Handy–Bessis bounds for a superconducting island with Josephson energy −5 cos φ − 3 cos 2φ

A superconducting island has H = 4n² + V in units of its charging energy e²/2C, with V = −5 cos φ − 3 cos 2φ. The phase φ has period 2π, and n = −i d/dφ counts Cooper pairs, with no cut-off. V has a local minimum of −8.00 at φ = 0; a local minimum of 2.00 at φ = π; local maxima of 4.04 at φ ≈ ±2.00. Bound the lowest level, E₀.

Bounds, including derived ones, are rounded outwards (lower ones down, upper ones up). Widths come from the printed numbers.

The lowest state has no node, so cₜ = ∫ψ cos tφ dφ are the moments of a positive measure. For a test function h, (H − E)h = R with
  R = −4h″ + (−5 cos φ − 3 cos 2φ − E)h.
At E = E₀, ∫Rψ dφ = 0. Taking h = cos tφ gives
  −1.5cₜ₊₂ − 2.5cₜ₊₁ + [4t² − E]cₜ − 2.5cₜ₋₁ − 1.5cₜ₋₂ = 0
With c₀ = 1, in terms of E and c₁,
  c₂ = (−E − 5c₁)/3
  c₃ = (−15 + 5E + 40c₁ − 6Ec₁)/9
  c₄ = (48 − 121E + 6E² − 725c₁ + 60Ec₁)/27
  c₅ = (−3480 + 1820E − 60E² + 12409c₁ − 1836Ec₁ + 36E²c₁)/81
  c₆ = (36507 − 55996E + 3330E² − 36E³ − 341840c₁ + 36840Ec₁ − 540E²c₁)/243

Their Toeplitz matrix must be positive. Where that fails, some h has R > 0, which the integral above forbids at E₀. At E = −4.6,
  h = 3.7 + 2 cos φ + cos 2φ
  h″ = −2 cos φ − 4 cos 2φ
  R = 10.52 − 6.8 cos φ + 4.5 cos 2φ − 5.5 cos 3φ − 1.5 cos 4φ
R is positive, with minimum 1.2 at φ = 0. As h > 0 too, the local energy E + R/h exceeds E, and E₀ > −4.6 (Barta).
At E = −3.16,
  h = 90 + 90 cos φ + 27 cos 2φ + 5 cos 3φ + cos 4φ
  h″ = −90 cos φ − 108 cos 2φ − 45 cos 3φ − 16 cos 4φ
  R = 18.9 − 15.6 cos φ + 8.32 cos 2φ − 9.2 cos 3φ + 14.16 cos 4φ − 10 cos 5φ − 1.5 cos 6φ
R is positive, with minimum 1.7 at φ ≈ ±2.31. Also h > 0, so E₀ > −3.16.
At E = −3,
  h = −97.4 − 106 cos φ − 30 cos 2φ − 6 cos 3φ − cos 4φ
  h″ = 106 cos φ + 120 cos 2φ + 54 cos 3φ + 16 cos 4φ
  R = 17.8 − 12 cos φ + 3.7 cos 2φ + 2.5 cos 3φ − 7 cos 4φ + 11.5 cos 5φ + 1.5 cos 6φ
R is positive, with minimum 1.0 at φ ≈ ±0.572. Here h < 0, so the local energy E + R/h is below E, and E₀ < −3.
The table has the best bounds found as more moments are used, each with an exactly checked h. Diagonalization guides the search for E. The interval's width is relative to the first excitation energy, E₁ − E₀ ≈ 7.88.

moments up to | largest parity block | E₀ | width | seconds
harmonic 2 | 2 | [−8.1, 4.1] | 1.5 | 0.02
harmonic 4 | 3 | [−4.2, −1.0] | 0.41 | 0.02
harmonic 6 | 4 | [−3.14, −3.01] | 0.016 | 0.02
harmonic 8 | 5 | [−3.0778, −3.0758] | 2.5×10⁻⁴ | 0.03
harmonic 10 | 6 | [−3.076845, −3.076829] | 2.0×10⁻⁶ | 0.04
harmonic 12 | 7 | [−3.07683708, −3.07683699] | 1.1×10⁻⁸ | 0.04

Perturbation theory about the free island multiplies its lowest state by 1 + h₁ + h₂ + …, with
  h₁ = (20 cos φ + 3 cos 2φ)/16
  h₂ = (3600 cos φ + 1200 cos 2φ + 400 cos 3φ + 27 cos 4φ)/6144
Its partial sums, of the terms as rounded, compare with the best bounds on E₀ as follows.

order | energy term | sum | (sum − nearer bound)/(E₁ − E₀)
0 and 1 | 0 | 0 | 0.39
2 | −109/32 ≈ −3.406 | −3.406 | −0.042
3 | −225/128 ≈ −1.758 | −5.164 | −0.26
4 | ≈ 1.652 | −3.512 | −0.055
5 | ≈ 3.389 | −0.123 | 0.37
6 | ≈ −0.345 | −0.468 | 0.33

Let E* be the lowest level for V = −2.5 cos φ − 3 cos 2φ. With test functions h,
  R = −4h″ + (−2.5 cos φ − 3 cos 2φ − E)h
  −1.5cₜ₊₂ − 1.25cₜ₊₁ + [4t² − E]cₜ − 1.25cₜ₋₁ − 1.5cₜ₋₂ = 0
  c₂ = (−2E − 5c₁)/6
  c₃ = (−30 + 10E + 85c₁ − 24Ec₁)/36
  c₄ = (−66 − 818E + 48E² − 2525c₁ + 240Ec₁)/216
At E = −1.35,
  h = 158 + 116 cos φ + 36 cos 2φ + 6 cos 3φ + cos 4φ
  h″ = −116 cos φ − 144 cos 2φ − 54 cos 3φ − 16 cos 4φ
  R = 14.3 − 2.4 cos φ − 3.4 cos 2φ + 3.85 cos 3φ + 3.85 cos 4φ − 10.25 cos 5φ − 1.5 cos 6φ
R is positive, with minimum 1.4 at φ ≈ ±1.13. Also h > 0, so E* > −1.35.
At E = −1.22,
  h = −154 − 120 cos φ − 36 cos 2φ − 6 cos 3φ − cos 4φ
  h″ = 120 cos φ + 144 cos 2φ + 54 cos 3φ + 16 cos 4φ
  R = 16.12 − 7.4 cos φ + 1.08 cos 2φ + 2.93 cos 3φ − 3.72 cos 4φ + 10.25 cos 5φ + 1.5 cos 6φ
R is positive, with minimum 0.99 at φ ≈ ±0.598. Here h < 0, so the local energy E + R/h is below E, and E* < −1.22.
Moments up to harmonic 12 put E* in [−1.28643440, −1.28643434], and E* − E₀ in [1.79040259, 1.79040274].